Power iteration with two-sided bounds for hard-core bosons on a graph of seven sites and 14 bonds

The bonds ⟨ij⟩ are 1–2, 1–3, 1–4, 1–5, 2–3, 2–4, 2–5, 3–6, 3–7, 4–6, 4–7, 5–6, 5–7, 6–7. N bosons, at most one to a site, have H = Σ [V nᵢnⱼ − t(bᵢ†bⱼ + bⱼ†bᵢ)]. Enclose the lowest eigenvalue E₀ for
  (a) N = 5; t = 1; V = 4
  (b) N = 5; t = 3 on 1–2, 6–7 and 2 elsewhere; V = 1 on 1–2, 6–7 and 4 elsewhere
  (c) N = 5; t = 1; V = −4
  (d) N = 5; t = 2; V = 1 on 1–2, 6–7 and −2 elsewhere

Bounds are rounded outwards (lower ones down, upper ones up). Percentages come from the rounded numbers as printed.

(a) No off-diagonal element is positive, so by Perron–Frobenius some ground state is nonnegative and has every symmetry. Up to the site permutations (1 6 2 7), (1 2), (3 4) and (3 5), the amplitudes (with their weights) are ψ₁ on 1111100 (2), ψ₂ on 1111010 (12), ψ₃ on 1110011 (3), ψ₄ on 1011110 (4). The weight w counts the configurations that share an amplitude. H is symmetric for the squared norm Σ wψ², and ⟨H⟩ = Σ wψ(Hψ)/Σ wψ². On the amplitudes, H acts as
  (Hψ)₁ = 28ψ₁ − 6ψ₂
  (Hψ)₂ = −ψ₁ + 27ψ₂ − 2ψ₃ − 2ψ₄
  (Hψ)₃ = −8ψ₂ + 24ψ₃
  (Hψ)₄ = −6ψ₂ + 22ψ₄

For any positive ψ, E₀ lies between the least and the greatest ratio Hψ/ψ (Collatz–Wielandt), taken entry by entry. A well-chosen constant minus H amplifies the ground state. Apply 29 − H repeatedly, removing common factors. Each row gives valid bounds, rounded outwards, with the first entry that sets each, and the best are kept:
ψ | Hψ | least ratio | greatest ratio
(1, 1, 1, 1) | (22, 22, 16, 16) | 16.0000 (ψ₃) | 22.0000 (ψ₁)
(7, 7, 13, 13) | (154, 130, 256, 244) | 18.5714 (ψ₂) | 22.0000 (ψ₁)
(49, 73, 121, 133) | (934, 1414, 2320, 2488) | 18.7067 (ψ₄) | 19.3699 (ψ₂)
The last ψ has ⟨H⟩ = (91532 + 1238664 + 842160 + 1323616)/(4802 + 63948 + 43923 + 70756) ≤ 19.0590.

Hence 18.7067 ≤ E₀ ≤ 19.0590, a gap of 7.1% of the trial energy's depth below the best unsymmetrized configuration (at 24). Numerically (uncertified) E₀ ≈ 19.0434, so the lower bound has 96% of the slack.

(b) Now
  (Hψ)₁ = 25ψ₁ − 12ψ₂
  (Hψ)₂ = −2ψ₁ + 22ψ₂ − 4ψ₃ − 4ψ₄
  (Hψ)₃ = −16ψ₂ + 18ψ₃
  (Hψ)₄ = −12ψ₂ + 18ψ₄

Apply 27 − H repeatedly:
ψ | Hψ | least ratio | greatest ratio
(1, 1, 1, 1) | (13, 12, 2, 6) | 2.0000 (ψ₃) | 13.0000 (ψ₁)
(14, 15, 25, 21) | (170, 118, 210, 198) | 7.8666 (ψ₂) | 12.1429 (ψ₁)
(208, 287, 465, 369) | (1756, 2562, 3778, 3198) | 8.1247 (ψ₃) | 8.9269 (ψ₂)
The last ψ has ⟨H⟩ = 19544582/2268275 ≤ 8.6165.

Hence 8.1247 ≤ E₀ ≤ 8.6165, a gap of 5.2% of the trial energy's depth below the best unsymmetrized configuration (at 18). Numerically E₀ ≈ 8.6092, so the lower bound has 99% of the slack.

(c) Now
  (Hψ)₁ = −28ψ₁ − 6ψ₂
  (Hψ)₂ = −ψ₁ − 29ψ₂ − 2ψ₃ − 2ψ₄
  (Hψ)₃ = −8ψ₂ − 24ψ₃
  (Hψ)₄ = −6ψ₂ − 26ψ₄

Apply −24 − H repeatedly:
ψ | Hψ | least ratio | greatest ratio
(1, 1, 1, 1) | (−34, −34, −32, −32) | −34.0000 (ψ₁) | −32.0000 (ψ₃)
(5, 5, 4, 4) | (−170, −166, −136, −134) | −34.0000 (ψ₁) | −33.2000 (ψ₂)
(25, 23, 20, 19) | (−838, −770, −664, −632) | −33.5200 (ψ₁) | −33.2000 (ψ₃)
(119, 109, 92, 88) | (−3986, −3640, −3080, −2942) | −33.4958 (ψ₁) | −33.3944 (ψ₂)
(565, 512, 436, 415) | (−18892, −17115, −14560, −13862) | −33.4372 (ψ₁) | −33.3944 (ψ₃)
The last ψ has ⟨H⟩ = −168557920/5043366 ≤ −33.4217.

Hence −33.4372 ≤ E₀ ≤ −33.4217, a gap of 0.29% of the trial energy's depth below the best unsymmetrized configuration (at −28). Numerically E₀ ≈ −33.42173, so the lower bound has over 99% of the slack.

(d) Now
  (Hψ)₁ = −11ψ₁ − 12ψ₂
  (Hψ)₂ = −2ψ₁ − 13ψ₂ − 4ψ₃ − 4ψ₄
  (Hψ)₃ = −16ψ₂ − 6ψ₃
  (Hψ)₄ = −12ψ₂ − 16ψ₄

Apply −9 − H repeatedly:
ψ | Hψ | least ratio | greatest ratio
(1, 1, 1, 1) | (−23, −23, −22, −28) | −28.0000 (ψ₄) | −22.0000 (ψ₃)
(14, 14, 13, 19) | (−322, −338, −302, −472) | −24.8422 (ψ₄) | −23.0000 (ψ₁)
(196, 212, 185, 301) | (−4700, −5092, −4502, −7360) | −24.4519 (ψ₄) | −23.9795 (ψ₁)
The last ψ has ⟨H⟩ = −26156498/1081239 ≤ −24.1912.

Hence −24.4519 ≤ E₀ ≤ −24.1912, a gap of 2.1% of the trial energy's depth below the best unsymmetrized configuration (at −12). Numerically E₀ ≈ −24.1943, so the lower bound has 99% of the slack.